Building the Kantorovich potential of three electrons on 6 sites of a honeycomb lattice

A finite lattice model has three electrons, at most one per site. Along two unit vectors at 60°, the sites are A (1,0), B (2,0), C (0,1), D (2,1), E (3,1), F (1,2):

   A B
  C   D E
     F

The screened pair energy 120 exp(−r/5)/r is rounded to w = 98, 49, 40, 27, 22 at squared distances r² = 1, 3, 4, 7, 9. The mean occupations are ρ = A 0.3, B 0.4, C 0.4, D 0.5, E 0.6, F 0.8. A plan is a mixture of configurations (lists of occupied sites) with these means, and V is the least mean repulsion of any plan. No quantum state with these occupations has less.

The pair energies are
   B  C  D  E  F
A 98 98 49 27 40
B    49 98 49 49
C       40 22 49
D          98 98
E             49

Given any potential u on the sites, call a configuration's repulsion minus its sum of u its net energy. If c is the lowest of the 20 net energies, averaging gives V ≥ c + Σ u_i ρ_i. Start from the Fermi–Amaldi potential, 2/3 of Σ_{j≠i} w_ij ρ_j, rounded: u = A 101, B 111, C 81, D 138, E 83, F 86. The lowest is BCE, with c = 120 − 111 − 81 − 83 = −155, so V ≥ −155 + 294.7 = 139.7.

If every lowest configuration has at most k electrons in a set S, but ρ(S) > k, raising u on S by δ gains δ(ρ(S) − k), until a fuller configuration ties. Each step scans many sets for an S with a large gain. It lists the configurations that are lowest, then one that ties with them soonest and its present net energy. A site written twice counts double, and is raised by 2δ.
1. S = BDF has ρ = 1.7 but gets 1 from BCE. BCD has 2 there, at 187 − 111 − 81 − 138 = −143, so δ = 12. Now u = (101, 123, 81, 150, 83, 98), c = −167, V ≥ 148.1.
2. S = CDEF has ρ = 2.3 but gets 2 from BCD, BCE. CDE has 3 there, at 160 − 81 − 150 − 83 = −154, so δ = 13. Now u = (101, 123, 94, 163, 96, 111), c = −193, V ≥ 152.
3. S = BDEF has ρ = 2.3 but gets 2 from BCD, BCE, CDE. BEF has 3 there, at 147 − 123 − 96 − 111 = −183, so δ = 10. Now u = (101, 133, 94, 173, 106, 121), c = −213, V ≥ 155.
4. S = CF has ρ = 1.2 but gets 1 from BCD, BCE, BEF, CDE. BCF has 2 there, at 147 − 133 − 94 − 121 = −201, so δ = 12. Now u = (101, 133, 106, 173, 106, 133), c = −225, V ≥ 157.4.
5. S = A has ρ = 0.3 but gets none from BCD, BCE, BCF, BEF, CDE, CDF, CEF. AEF has 1 there, at 116 − 101 − 106 − 133 = −224, so δ = 1. Now u = (102, 133, 106, 173, 106, 133), c = −225, V ≥ 157.7.
6. S = ABDDEF has ρ = 3.1 but gets at most 3 from AEF, BCD, BCE, BCF, BEF, CDE, CDF, CEF. ADF has 4 there, at 187 − 102 − 173 − 133 = −221, so δ = 4. Now u = (106, 137, 106, 181, 110, 137), c = −237, V ≥ 158.1.

The lowest configurations can now be mixed into ρ, and such a plan attains the bound:
probability | configuration | repulsion | sum of u
0.3 | BEF | 49 + 49 + 49 = 147 | 384
0.2 | AEF | 27 + 40 + 49 = 116 | 353
0.2 | CDF | 40 + 49 + 98 = 187 | 424
0.1 | ADF | 49 + 40 + 98 = 187 | 424
0.1 | BCD | 49 + 98 + 40 = 187 | 424
0.1 | CDE | 40 + 22 + 98 = 160 | 397
Hence V = 0.3·147 + 0.2·116 + 0.2·187 + 0.1·187 + 0.1·187 + 0.1·160 = 158.1, which is 63.19 below the mean field, Σ_{i<j} w_ij ρ_i ρ_j = 221.29. Relative to that 63.19, the gap was 29% initially, 16% after step 1, 4.9% after step 3 and 0.63% after step 5.

Other starting points would have given:
trial potential | u, rounded | lowest | V ≥ | gap
zero | 0, 0, 0, 0, 0, 0 | AEF | 116 | 67%
the Hartree potential Σ_{j≠i} w_ij ρ_j | 151, 167, 121, 207, 125, 130 | ADE | 134 | 38%
the potential of ρ less the one unit of charge nearest the site (its own first) | 83, 108, 77, 158, 86, 110 | ADF | 153.5 | 7.3%